Boundary terms in a cluster bound for the extended Hubbard model on a chain with triangles, pentagons and four sites per cell at n = 1

Spin-½ electrons move on an infinite one-dimensional lattice with sites A, B, C and D in each cell. Each cell's bonds, with the far end's cell offset in brackets, are of four types:
  α: A–B
  β: A–D, B–D
  γ: A–B(1)
  δ: A–C(1), C–B(1)
Coordination numbers are 4 for A and B, and 2 for C and D.

  H = Σ_bonds [−t T_ij + V q_i q_j] + Σ_sites (U/2) q_i²,

with T_ij = Σ_σ (c†_iσ c_jσ + h.c.) and q_i = n_i − 1. Here t = 1, V = 0.5 and U = 4. There is n = 1 electron per site, and e is the ground-state energy per site.

Take the cluster A0 B0 D0 B1 C1 B2, with sites numbered 1 to 6 in that order. Sites are named by position, so B1 is site B of cell 1. Which equalities between the means of equivalent operators raise its lower bound on e most, once the weights of H's own terms are optimized?

Bounds are rounded outwards (lower ones down, upper ones up). Gaps and percentages come from the printed numbers.

Averaging a ground state over the lattice's symmetries keeps its energy and gives equivalent terms equal means. The equivalent sites are A ~ B. So if a cluster operator h has the same total coefficient, for each type of term, as one cell of H − μ Σ q_i, then 4e = ⟨h⟩, which is at least the lowest level λ of h over all sectors of particle number and Sᶻ. Each bound has its own best μ, and a cluster's means refer to a mixture of the lowest states of h with the right density. The cluster has the bonds α 12, β 13 23, γ 14, δ 15 56. Equal weights give
  h = −(T_12 + T_13 + T_14 + T_15 + T_23 + T_56) + (q_1² + q_2² + q_4² + q_6²) + 2(q_3² + q_5²) + 0.5(q_1 q_2 + q_1 q_3 + q_1 q_4 + q_1 q_5 + q_2 q_3 + q_5 q_6) − μ[0.5(q_1 + q_2 + q_4 + q_6) + (q_3 + q_5)],
and e ≥ −1.1474 at μ ≈ 0.29. The largest sector has 400 states. Some of the means that should agree are (uncertified)
  q_1² 0.406, q_2² 0.324, q_4² 0.352, q_6² 0.257;
  T_13 0.526, T_23 1.574;
  q_1 q_3 −0.039, q_2 q_3 −0.202;
  T_15 0.663, T_56 1.617;
  q_1 q_5 −0.062, q_5 q_6 −0.218;
  q_1 −0.015, q_2 −0.141, q_4 0.164, q_6 −0.008.
The optimized weights, at μ = 0.03, round to
  h = −T_12 − 1.6 T_13 − 0.4 T_23 − T_14 − 1.77 T_15 − 0.23 T_56 + 3.56 q_1² + 0.11 q_2² + 0.21 q_4² + 0.12 q_6² + 2 q_5² + 2 q_3² + 0.5 q_1 q_2 + 0.65 q_1 q_3 + 0.35 q_2 q_3 + 0.5 q_1 q_4 + 0.24 q_1 q_5 + 0.76 q_5 q_6 − 0.09 q_1 − 0.2 q_2 + 0.17 q_4 + 0.06 q_6 − 0.03 q_5 − 0.03 q_3.
With 0, 1, 2, … electrons the lowest levels are about 11.12, 3.86, −0.83, −2.91, −3.43, −3.560, −3.560, −3.50, −3.21, −2.58, −0.61, 3.84, 10.88. The proved minimum gives e ≥ −3.5602/4 ≥ −0.8901. A separate certificate, not shown, has less rounded coefficients, and its own minimum over all particle numbers gives −0.8898.

Upper bounds come from trial states. Uncorrelated sites, filled at random so as to minimize just the on-site terms, have energy 0. A Hartree–Fock state in a doubled cell (local spins up to 0.35, hardly any net spin) gives e ≤ −0.6613. Matrix-product states of bond dimension 16, 40 and 100 give e ≤ −0.7273, −0.7578 and −0.7651. A gap is the distance from a lower bound to −0.7651, relative to the energy 0.7651 gained over the uncorrelated sites.

If operators F and G are equivalent in the lattice, a multiple of F − G may be added to h, and the best one forces ⟨F⟩ = ⟨G⟩. We write S_i for the spin at i, P_ij = c†_i↑ c†_i↓ c_j↓ c_j↑ + h.c., X_ij = Σ_σ (c†_iσ c_jσ + h.c.)(n_i,−σ − ½), Y_ij = Σ_σ (c†_iσ c_jσ + h.c.)(n_i,−σ − n_j,−σ)² and S_ij = ½ c†_i σ c_j + h.c. (σ being the Pauli matrices). For the five types of operator whose means disagree most, among simple ones on up to three orbitals, imposing just the most violated relation gives
  T_24 − T_46, with mean 0.699: e ≥ −0.8849;
  Y_24 − Y_46, with mean 0.529: e ≥ −0.8854;
  S_2·S_4 − S_4·S_6, with mean 0.2074: e ≥ −0.8861;
  X_24 − X_46, with mean 0.149: e ≥ −0.8877;
  P_46 − P_24, with mean 0.136: e ≥ −0.8868.
Each step below makes such trials and keeps the best, reoptimizing all coefficients. An arrow is a translation, and ~ another symmetry.
step | F | G | their sites | ⟨F⟩, ⟨G⟩ before | both after | lower bound | its rise as a share of the starting gap
1 | T_24 | T_46 | B0 B1 → B1 B2 | −0.305, −1.004 | −0.887 | −0.8849 | 3.9%
2 | S_1·S_5 | S_5·S_6 | A0 C1 ~ C1 B2 | −0.251, −0.308 | −0.268 | −0.8823 | 2.1%
3 | S_2·S_13 | S_1·S_23 | B0 A0 D0 ~ A0 B0 D0 | −0.080, −0.121 | −0.103 | −0.8799 | 1.9%
4 | X_42 | X_64 | B1 B0 → B2 B1 | −0.001, −0.089 | −0.052 | −0.8788 | 0.9%
5 | X_32 | X_31 | D0 B0 ~ D0 A0 | 0.003, −0.044 | −0.034 | −0.8777 | 0.9%
6 | S_1·S_3 | S_2·S_3 | A0 D0 ~ B0 D0 | −0.197, −0.224 | −0.201 | −0.8771 | 0.5%
7 | q_1 T_23 | q_2 T_13 | A0 B0 D0 ~ B0 A0 D0 | −0.095, −0.118 | −0.102 | −0.8764 | 0.6%
8 | X_56 | X_51 | C1 B2 ~ C1 A0 | 0.050, 0.026 | 0.033 | −0.8762 | 0.2%
9 | q_2 S_1·S_3 | q_1 S_2·S_3 | B0 A0 D0 ~ A0 B0 D0 | 0.036, 0.027 | 0.030 | −0.8758 | 0.3%

At step 3 the largest mismatch, 0.072 between X_42 and X_64, would have gained 0.0007, against 0.0024 for the one kept.

Optimizing the weights of H's terms imposes 10 relations and gives −0.8898. Whole families, with R_kij = c†_k↑ c†_k↓ (c_i↓ c_j↑ + c_j↓ c_i↑) + h.c., add to that:
family | more relations | lower bound | share of that gap closed
+ S_i·S_j | 3 | −0.8810 | 7.1%
+ Y_ij | 3 | −0.8842 | 4.5%
+ T_ij | 1 | −0.8849 | 3.9%
+ P_ij | 3 | −0.8853 | 3.6%
+ X_ij | 9 | −0.8856 | 3.4%
+ S_k·S_ij | 2 | −0.8872 | 2.1%
+ q_k² S_i·S_j | 2 | −0.8881 | 1.4%
+ q_k S_i·S_j | 2 | −0.8887 | 0.9%
+ q_k T_ij | 2 | −0.8889 | 0.7%
+ q_i q_j² | 9 | −0.8892 | 0.5%
+ q_i² q_j² | 3 | −0.8893 | 0.4%
+ q_k² T_ij | 2 | −0.8894 | 0.3%
+ R_kij | 2 | −0.8895 | 0.2%
+ q_i q_j | 1 | −0.8896 | 0.2%
+ the families on up to two orbitals together | 32 | −0.8781 | 9.4%
+ the families on up to three orbitals together | 44 | −0.8735 | 13%
The first eight families' largest mismatches at the optimized weights are S_2·S_4 0.0004 against S_4·S_6 −0.207; Y_24 −0.169 against Y_46 −0.698; T_24 −0.305 against T_46 −1.004; P_46 0.086 against P_24 −0.050; X_24 0.211 against X_46 0.062; S_2·S_13 −0.087 against S_1·S_23 −0.130; q_2² S_1·S_3 −0.065 against q_1² S_2·S_3 −0.080; q_2 S_1·S_3 0.039 against q_1 S_2·S_3 0.020.
The last row took 4 s from a warm start, and the nine chosen relations reach 86% of its gain over their starting point.

The gap 0.1084 of the best bound splits among the terms of H by the difference of their uncertified means:
term | coefficient per site | mean in the bound | in the best trial state | part of the gap
q_i² on A and B | 1 | 0.326 | 0.313 | −0.013
q_i² on C | 0.5 | 0.279 | 0.240 | −0.020
q_i² on D | 0.5 | 0.240 | 0.231 | −0.005
T_ij on α bonds | −0.25 | 0.506 | 0.368 | 0.035
T_ij on β bonds | −0.5 | 0.959 | 0.941 | 0.009
T_ij on γ bonds | −0.25 | 0.845 | 0.833 | 0.003
T_ij on δ bonds | −0.5 | 1.148 | 0.972 | 0.088
q_i q_j on δ bonds | 0.25 | −0.121 | −0.091 | 0.008
Three smaller terms, not listed, make up 0.003.

Result: −0.8735 ≤ e ≤ −0.7651, a gap of 14%. The lower bound comes from adding the families on up to three orbitals together, by a separate certificate that is not shown. The best mean-field energy found, −0.6613, is too high by 0.1038 to 0.2122.